Testing six moments of three qubits

X, Y, Z are Pauli matrices. Does any state have these means?
  (a) ⟨Z₂⟩ = −0.8, ⟨X₁X₂⟩ = 0.4, ⟨Y₂Y₃⟩ = −0.7, ⟨Z₁X₃⟩ = 0.4, ⟨Z₁X₂Z₃⟩ = −0.2, ⟨Z₁Z₂X₃⟩ = 0
  (b) ⟨Z₂⟩ = 0.7, ⟨X₁X₂⟩ = −0.1, ⟨Y₂Y₃⟩ = 0, ⟨Z₁X₃⟩ = 0.5, ⟨Z₁X₂Z₃⟩ = 0.3, ⟨Z₁Z₂X₃⟩ = 0.3
  (c) ⟨Z₂⟩ = 0.5, ⟨X₁X₂⟩ = 0.6, ⟨Y₂Y₃⟩ = 0.8, ⟨Z₁X₃⟩ = −0.3, ⟨Z₁X₂Z₃⟩ = −0.8, ⟨Z₁Z₂X₃⟩ = −0.8
  (d) ⟨Z₂⟩ = 0.7, ⟨X₁X₂⟩ = −0.3, ⟨Y₂Y₃⟩ = −0.7, ⟨Z₁X₃⟩ = 0.5, ⟨Z₁X₂Z₃⟩ = −0.5, ⟨Z₁Z₂X₃⟩ = 0.8

(a) For A = x₁ + x₂·X₁X₂ + x₃·Z₂ + x₄·Z₁X₃ + x₅·iX₂Y₃ with real x, every state has ⟨A†A⟩ = xᵀMx ≥ 0. Here Mᵢⱼ is the real part of ⟨Oᵢ†Oⱼ⟩, for the operators O in A:
  M₁₁ = 1; M₁₂ = ⟨X₁X₂⟩; M₁₃ = ⟨Z₂⟩; M₁₄ = ⟨Z₁X₃⟩; M₁₅ = 0
  M₂₂ = 1; M₂₃ = 0; M₂₄ = 0; M₂₅ = 0
  M₃₃ = 1; M₃₄ = ⟨Z₁Z₂X₃⟩; M₃₅ = −⟨Y₂Y₃⟩
  M₄₄ = 1; M₄₅ = −⟨Z₁X₂Z₃⟩
  M₅₅ = 1
With the given numbers, M = [[1, 0.4, −0.8, 0.4, 0], [0.4, 1, 0, 0, 0], [−0.8, 0, 1, 0, 0.7], [0.4, 0, 0, 1, 0.2], [0, 0, 0.7, 0.2, 1]]. No principal 2 × 2 minor is negative. Completing squares,
  10xᵀMx = (2/5)(2x₁ + 5x₂)² + (2/5)(2x₁ + 5x₄ + x₅)² + (1/10)(−8x₁ + 10x₃ + 7x₅)² + (2/5)(x₁ + 12x₅)² − (529/10)x₅².

The squared forms are independent, so a negative coefficient makes xᵀMx negative for some x, and no state has these means. For example, A = 2 − X₁X₂ + 2Z₂ − iX₂Y₃ demands 10 − 4⟨X₁X₂⟩ + 8⟨Z₂⟩ + 4⟨Y₂Y₃⟩ ≥ 0, but 10 − 4·0.4 + 8·(−0.8) + 4·(−0.7) = −0.8.

(b) With the given numbers, M = [[1, −0.1, 0.7, 0.5, 0], [−0.1, 1, 0, 0, 0], [0.7, 0, 1, 0.3, 0], [0.5, 0, 0.3, 1, −0.3], [0, 0, 0, −0.3, 1]]. Completing squares,
  10xᵀMx = (1/10)(−x₁ + 10x₂)² + (1/10)(−3x₄ + 10x₅)² + (1/10)(7x₁ + 10x₃ + 3x₄)² + (1/500)(50x₁ + 29x₄)² + (3259/500)x₄².

No square has a negative coefficient, which proves nothing by itself. But the means are those of 3|↑↑↑⟩ + |↑↓↑⟩ + 2|↓↑↑⟩ − 2|↓↑↓⟩ − |↓↓↑⟩ + |↓↓↓⟩ (with Z = 1 on ↑), of squared norm 20.

(c) With the given numbers, M = [[1, 0.6, 0.5, −0.3, 0], [0.6, 1, 0, 0, 0], [0.5, 0, 1, −0.8, −0.8], [−0.3, 0, −0.8, 1, 0.8], [0, 0, −0.8, 0.8, 1]]. Completing squares,
  10xᵀMx = (2/5)(3x₁ + 5x₂)² + (2/5)(−4x₃ + 4x₄ + 5x₅)² + (1/90)(25x₁ + 18x₃ − 8x₄)² + (1/234)(−7x₁ + 26x₄)² − (49/65)x₁².

No state has these means: A = 3 − 2X₁X₂ − 3Z₂ + Z₁X₃ − 3iX₂Y₃ demands 32 − 12⟨X₁X₂⟩ − 18⟨Z₂⟩ + 6⟨Z₁X₃⟩ − 6⟨Z₁Z₂X₃⟩ − 18⟨Y₂Y₃⟩ + 6⟨Z₁X₂Z₃⟩ ≥ 0, but 32 − 12·0.6 − 18·0.5 + 6·(−0.3) − 6·(−0.8) − 18·0.8 + 6·(−0.8) = −0.4.

(d) With the given numbers, M = [[1, −0.3, 0.7, 0.5, 0], [−0.3, 1, 0, 0, 0], [0.7, 0, 1, 0.8, 0.7], [0.5, 0, 0.8, 1, 0.5], [0, 0, 0.7, 0.5, 1]]. Completing squares,
  10xᵀMx = (1/10)(−3x₁ + 10x₂)² + (1/10)(7x₃ + 5x₄ + 10x₅)² + (1/30)(10x₁ + 9x₃ + 15x₄)² + (4/15)(5x₁ + 3x₃)² − (9/10)x₁².

No state has these means: A = 3 + X₁X₂ − 4Z₂ + Z₁X₃ + 2iX₂Y₃ demands 31 + 6⟨X₁X₂⟩ − 24⟨Z₂⟩ + 6⟨Z₁X₃⟩ − 8⟨Z₁Z₂X₃⟩ + 16⟨Y₂Y₃⟩ − 4⟨Z₁X₂Z₃⟩ ≥ 0, but 31 + 6·(−0.3) − 24·0.7 + 6·0.5 − 8·0.8 + 16·(−0.7) − 4·(−0.5) = −0.2.